Classical Heisenberg spins on the oblique lattice, with J₁, J₂, J₃, J₄ and J₆

The infinite oblique lattice consists of the integer points (x, y), with metric R² = 3x² + 2xy + 4y². Each site has a classical unit vector S in three dimensions, and H = Σ J Sᵢ·Sⱼ, counting each pair once, with couplings labelled by symmetry class.

class | R² | example | pairs per site
1 | 3 | (0,0) to (1,0) | 1
2 | 4 | (0,0) to (0,1) | 1
3 | 5 | (1,0) to (0,1) | 1
4 | 9 | (0,0) to (1,1) | 1
6 | 15 | (1,0) to (0,2) | 1

Bound the ground-state energy per site, E₀, for (J₁, J₂, J₃, J₄, J₆) = (3, 2, 2, 1, −2), (−10, 5, 6, 10, 10), (8, 1, 5, −1, 1) and (−10, 4, −2, 4, −5).

Decimal bounds are rounded outwards (lower ones down, upper ones up). The field that saturates the spins is rounded up, and gaps come from the printed bounds.

The Luttinger–Tisza method relaxes |S| = 1 on every site to ⟨|S|²⟩ = 1 on average. The energy is then a quadratic form in Fourier modes, so E₀ ≥ min λ(k), where λ is Λ = ½ Σ J e^(ik·r), summed over the separations r. Here k·r = ux + vy.
Λ = J₁ cos u + J₂ cos v + J₃ cos(u−v) + J₄ cos(u+v) + J₆ cos(u−2v)

Symmetric points of the zone give:
k₁ = (0°, 0°): J₁ + J₂ + J₃ + J₄ + J₆
k₂ = (180°, 0°): J₂ − J₁ − J₃ − J₄ − J₆
k₃ = (0°, 180°): J₁ − J₂ − J₃ − J₄ + J₆
k₄ = (180°, 180°): J₃ + J₄ − J₁ − J₂ − J₆

For (3, 2, 2, 1, −2), in terms of each class's mean C = ⟨Sᵢ·Sⱼ⟩, the energy per site is E = 3C₁ + 2C₂ + 2C₃ + C₄ − 2C₆ ≥ −10. A squared sum of the spins a, b, c, … of a cluster is never negative, and averaging it over the cluster's symmetry images constrains these means. Brackets give the classes of its pairs. Elaborate squares can do better than simple ones, but are listed only where they match the best bound from λ.
On the triangle a (0,0), b (1,0), c (0,1) [ab in class 1; ac in 2; bc in 3], ⟨|a + 2b + c|²⟩ = 6 + 4C₁ + 2C₂ + 4C₃, so L₁ = 3 + 2C₁ + C₂ + 2C₃ ≥ 0.
On the triangle a (1,0), b (0,1), c (0,2) [bc in 2; ab in 3; ac in 6], L₂ = ⟨|a + b − c|²⟩ = 3 − 2C₂ + 2C₃ − 2C₆ ≥ 0.
On the parallelogram a (0,0), b (1,0), c (0,1), d (1,1) [ab, cd in 1; ac, bd in 2; bc in 3; ad in 4], ⟨|a + b + c + d|²⟩ = 4 + 4C₁ + 4C₂ + 2C₃ + 2C₄, so L₃ = 2 + 2C₁ + 2C₂ + C₃ + C₄ ≥ 0. So E + 11/2 = (1/3)L₁ + (1/6)L₂ + L₃ + (1/3)(1 + C₁) + (5/3)(1 − C₆) ≥ 0.
In floating point, λ = 6, −2, −4, 0 at the symmetric points. The least found is −5.1020, at k = (189.4°, 87.8°). A grid of N steps along each reciprocal period misses at most B(2π/N)²/8, where B sums bounds on Λ's second derivatives in those phases. With B = 21, the grids N = 8, 64, 8192 (refined only where needed, in interval arithmetic) have the least λ = −5, −5.0990, −5.1020, and so prove E₀ ≥ −6.7, −5.125, −5.1021.
Coplanar spins at azimuth k·r on the site at r, with k = (−170.6°, 87.8°), all at polar angle 90° (as whenever none is given), have C = (−0.98657, 0.03839, −0.20108, 0.12533, 0.97113) and E ≤ −5.1020. So −5.1021 ≤ E₀ ≤ −5.1020. Relative to the size of the upper bound, the gaps were 96% (bonds), 7.8% (squares) and 0.0020% (Luttinger–Tisza, all from the grid and rounding). The lower bound used only ⟨|S|²⟩ = 1, so it holds for every mode. The uniform mode has eigenvalue 6, so at magnetization M, E ≥ −5.1021 + 11.1021M², and a field h ≥ 22.21, which adds −hM, saturates the spins.

For (−10, 5, 6, 10, 10), E = −10C₁ + 5C₂ + 6C₃ + 10C₄ + 10C₆ ≥ −41.
On the sites of L₂, L₄ = ⟨|a + b + c|²⟩ = 3 + 2C₂ + 2C₃ + 2C₆ ≥ 0.
On (0,0), (1,0), (1,1) [ab in 1; bc in 2; ac in 4], ⟨|2a − b + c|²⟩ = 6 − 4C₁ − 2C₂ + 4C₄, so L₅ = 3 − 2C₁ − C₂ + 2C₄ ≥ 0.
On the sites of L₂, ⟨|a + b + 2c|²⟩ = 6 + 4C₂ + 2C₃ + 4C₆, so L₆ = 3 + 2C₂ + C₃ + 2C₆ ≥ 0. So E + 30 = L₄ + 5L₅ + 4L₆ ≥ 0.
Here λ = 21, −11, −21, 11 at the symmetric points. The least found is −28.7992, at k = (29.8°, 126.9°). With B = 97, the grids N = 8, 64, 8192 have the least λ = −27.6777, −28.7444, −28.7992, and so prove E₀ ≥ −35.2, −28.862, −28.7993.
Coplanar spins with k = (29.8°, 126.9°) have C = (0.867765, −0.600420, −0.123601, −0.918446, −0.719340) and E ≤ −28.7992. So −28.7993 ≤ E₀ ≤ −28.7992. The gaps were 42% (bonds), 4.2% (squares) and 0.00035% (Luttinger–Tisza, all from the grid and rounding).

For (8, 1, 5, −1, 1), E = 8C₁ + C₂ + 5C₃ − C₄ + C₆ ≥ −16.
On the sites of L₅, ⟨|2a + 3b − c|²⟩ = 14 + 12C₁ − 6C₂ − 4C₄, so L₇ = 7 + 6C₁ − 3C₂ − 2C₄ ≥ 0. So E + 12 = (5/2)L₁ + (1/2)L₇ + (1 + C₆) ≥ 0.
Here λ = 14, −12, 4, −6 at the symmetric points. The least found is −12, at k₂.
Collinear spins with k = (180°, 0°) have C = (−1, 1, −1, −1, −1) and E = −12. So E₀ = −12. The gaps were 33% (bonds) and 0 (squares).

For (−10, 4, −2, 4, −5), E = −10C₁ + 4C₂ − 2C₃ + 4C₄ − 5C₆ ≥ −25.
On the sites of L₂, ⟨|b + 2c − a|²⟩ = 6 + 4C₂ − 2C₃ − 4C₆, so L₈ = 3 + 2C₂ − C₃ − 2C₆ ≥ 0. So E + 21 = 2L₈ + 10(1 − C₁) + 4(1 + C₄) + (1 − C₆) ≥ 0.
Here λ = −9, 17, −21, 13 at the symmetric points. The least found is −21, at k₃.
Collinear spins with k = (0°, 180°) have C = (1, −1, −1, −1, 1) and E = −21. So E₀ = −21. The gaps were 19% (bonds) and 0 (squares).